Ising model on the oblique lattice, with J₁, J₂, J₃, J₄ and J₆

The infinite oblique lattice consists of the integer points (x, y), with metric R² = 3x² + 2xy + 4y². Each site has a spin σ = ±1, and H = Σ J σᵢσⱼ, counting each pair once, with couplings labelled by symmetry class.

class | R² | example | pairs per site
1 | 3 | (0,0) to (1,0) | 1
2 | 4 | (0,0) to (0,1) | 1
3 | 5 | (1,0) to (0,1) | 1
4 | 9 | (0,0) to (1,1) | 1
6 | 15 | (1,0) to (0,2) | 1

Bound the ground-state energy per site, E₀, for (J₁, J₂, J₃, J₄, J₆) = (−5, 4, −3, 4, 3), (4, 4, −1, 4, −4), (−8, −4, 4, 3, 2), (5, 1, −1, 1, −1) and (5, 3, 1, 1, 1).

With spatial averages C = ⟨σᵢσⱼ⟩, the energy per site is E = J₁C₁ + J₂C₂ + J₃C₃ + J₄C₄ + J₆C₆. An inequality that holds in every state of a small cluster can be averaged over all the cluster's symmetry images. That makes it a linear constraint on these moments in any configuration, periodic or not. Below, a, b, c, … are the values on a cluster's sites, in order, and brackets give the classes of their pairs. Each step adds a constraint that the last optimum violates, and minimizes E again. The steps were picked from a wider search, with the final certificate known.

For (−5, 4, −3, 4, 3), E = −5C₁ + 4C₂ − 3C₃ + 4C₄ + 3C₆. Term by term, E ≥ −19 at the moments (C₁, C₂, C₃, C₄, C₆) = (1, −1, 1, −1, −1).
On the triangle a (0,0), b (1,0), c (0,1) [ab in class 1; ac in 2; bc in 3], ⟨(a−b+c)²⟩ = 3 − 2C₁ + 2C₂ − 2C₃ ≥ 1, as the sum is odd, so L₁ = 1 − C₁ + C₂ − C₃ ≥ 0. It was −2 at the last optimum; now linear programming gives E ≥ −13 at (1, −1, −1, −1, −1).
On the triangle a (1,0), b (0,1), c (0,2) [bc in 2; ab in 3; ac in 6], (a+b+c)² ≥ 1 gives L₂ = 1 + C₂ + C₃ + C₆ ≥ 0. It was −2; now E ≥ −12 at (1, 0, 0, −1, −1).
On (0,0), (1,0), (1,1) [ab in 1; bc in 2; ac in 4], (a−b+c)² ≥ 1 gives L₃ = 1 − C₁ − C₂ + C₄ ≥ 0. It was −1; now E ≥ −11 at (1/3, −1/3, 1/3, −1, −1).
The certificate is E + 11 = 4L₁ + L₂ + L₃ + 3(1 + C₄) + 2(1 + C₆), in which no term is negative. From above, a search of periodic cells suggests σ = −1 only where x + 2y ≡ 0, 1, 2 mod 6 (6-site cell). Per cell 2 of 6, 4 of 6, 2 of 6, 6 of 6 and 6 of 6 pairs are antiparallel, which matches the optimum, so E₀ = −11.
Relative to the ordering energy (a uniformly random configuration’s energy minus this one’s), 11, the gap went 73%, 18%, 9.1%, 0, and dropping one constraint reopens it to 73% (L₁), 18% (L₂) or 9.1% (L₃). For general couplings the multipliers are (J₂ − J₁ − J₃)/3 on L₁, (J₂ + 2J₃ − J₁)/3 on L₂, (J₃ − 2J₁ − J₂)/3 on L₃, (2J₁ + J₂ − J₃ + 3J₄)/3 on (1 + C₄) and (J₁ − J₂ − 2J₃ + 3J₆)/3 on (1 + C₆). Varying J₆ alone, the proof holds for J₆ ≥ 1. Below 1 the structure is beaten by σ = −1 only where y ≡ 0 mod 2 (2-site cell), with moments (1, −1, −1, −1, 1).

For (4, 4, −1, 4, −4), E = 4C₁ + 4C₂ − C₃ + 4C₄ − 4C₆. With L₁ to L₃, E ≥ −17 at (−1, −1, 1, −1, 1).
On the sites of L₃, (a+b+c)² ≥ 1 gives L₄ = 1 + C₁ + C₂ + C₄ ≥ 0. It was −2; now E ≥ −9 at (−1, −1, 1, 1, 1).
On the sites of L₂, (b+c−a)² ≥ 1 gives L₅ = 1 + C₂ − C₃ − C₆ ≥ 0. It was −2, but (−1, 1, 1, −1, 1) still reaches −9.
On the sites of L₁, (a+b−c)² ≥ 1 gives L₆ = 1 + C₁ − C₂ − C₃ ≥ 0. It was −2; now E ≥ −25/3 at (−1/3, 1/3, 1/3, −1, 1).
The certificate is E + 25/3 = (11/3)L₄ + (2/3)L₅ + (1/3)L₆ + (1/3)(1 + C₄) + (10/3)(1 − C₆). Take σ = −1 only where 2x + y ≡ 0, 1, 2 mod 6 (6-site cell). Per cell 4 of 6, 2 of 6, 2 of 6, 6 of 6 and 0 of 6 pairs are antiparallel, which matches the optimum, so E₀ = −25/3.
Relative to the ordering energy, 25/3, the gap went 104%, 8.0%, 8.0%, 0, and dropping one constraint reopens it to 80% (L₄), 8.0% (L₅) or 8.0% (L₆). As C₃ = 1/3 + (1/3)L₄ − (2/3)L₅ − (1/3)L₆ − (1/3)(1 + C₄) + (2/3)(1 − C₆), any configuration within ε of E₀ has 1/3 − ε ≤ C₃ ≤ 1/3 + (1/5)ε.

For (−8, −4, 4, 3, 2), E = −8C₁ − 4C₂ + 4C₃ + 3C₄ + 2C₆. With L₁ to L₆, E ≥ −15 at (1, 1, −1, 1, −1).
On the sites of L₁, (b+c−a)² ≥ 1 gives L₇ = 1 − C₁ − C₂ + C₃ ≥ 0. It was −2; now E ≥ −10 at (1, 0, 0, 0, −1).
The certificate is E + 10 = (3/2)L₂ + 3L₃ + (5/2)L₇ + (5/2)(1 − C₁) + (1/2)(1 + C₆). Take σ = −1 only where y ≡ 0, 1 mod 4 (4-site cell). Per cell 0 of 4, 2 of 4, 2 of 4, 2 of 4 and 4 of 4 pairs are antiparallel, which matches the optimum, so E₀ = −10.
Relative to the ordering energy, 10, the gap went 50%, 0, and dropping one constraint reopens it to 30% (L₂), 30% (L₃) or 50% (L₇). The simpler choice of σ = −1 only where y ≡ 0 mod 2 (2-site cell) has moments (1, −1, −1, −1, 1), so the certificate's nonzero term is 1 + C₆ = 2, and it lies (1/2)·2 = 1 above the lower bound.

For (5, 1, −1, 1, −1), E = 5C₁ + C₂ − C₃ + C₄ − C₆. With L₁ to L₇, E ≥ −6 at (−1, 0, 0, 0, 1).
The certificate is E + 6 = L₄ + (1/2)L₅ + (1/2)L₆ + (7/2)(1 + C₁) + (1/2)(1 − C₆). Take σ = −1 only where 2x + y ≡ 0, 1 mod 4 (4-site cell). Per cell 4 of 4, 2 of 4, 2 of 4, 2 of 4 and 0 of 4 pairs are antiparallel, which matches the optimum, so E₀ = −6.
Relative to the ordering energy, 6, dropping one constraint reopens the gap to 17% (L₄), 17% (L₅) or 17% (L₆). For general couplings the multipliers are J₄ on L₄, (J₂ − J₃ − J₄)/2 on L₅, (J₄ − J₂ − J₃)/2 on L₆, (2J₁ + J₂ + J₃ − 3J₄)/2 on (1 + C₁) and (J₃ + J₄ − J₂ − 2J₆)/2 on (1 − C₆). Varying J₂ alone, the proof holds for 0 ≤ J₂ ≤ 2. Above 2 the structure is beaten by σ = −1 only where x + y ≡ 0 mod 2 (2-site cell), with moments (−1, −1, 1, 1, −1).

For (5, 3, 1, 1, 1), E = 5C₁ + 3C₂ + C₃ + C₄ + C₆. With L₁ to L₇, E ≥ −7 at (−1, −1, −1, 1, 1).
The certificate is E + 7 = L₂ + L₄ + 4(1 + C₁) + (1 + C₂). Take σ = −1 only where x + y ≡ 0 mod 2 (2-site cell). Per cell 2 of 2, 2 of 2, 0 of 2, 0 of 2 and 2 of 2 pairs are antiparallel, and the moments are (−1, −1, 1, 1, −1), so E₀ = −7.
Relative to the ordering energy, 7, dropping one constraint reopens the gap to 29% (L₂) or 29% (L₄). The simpler choice of σ = +1 everywhere has moments (1, 1, 1, 1, 1), so the certificate's nonzero terms are L₂ = 4, L₄ = 4, 1 + C₁ = 2 and 1 + C₂ = 2, and it lies 4 + 4 + 4·2 + 2 = 18 above the lower bound.

The searches whose results were kept took 0.4 s.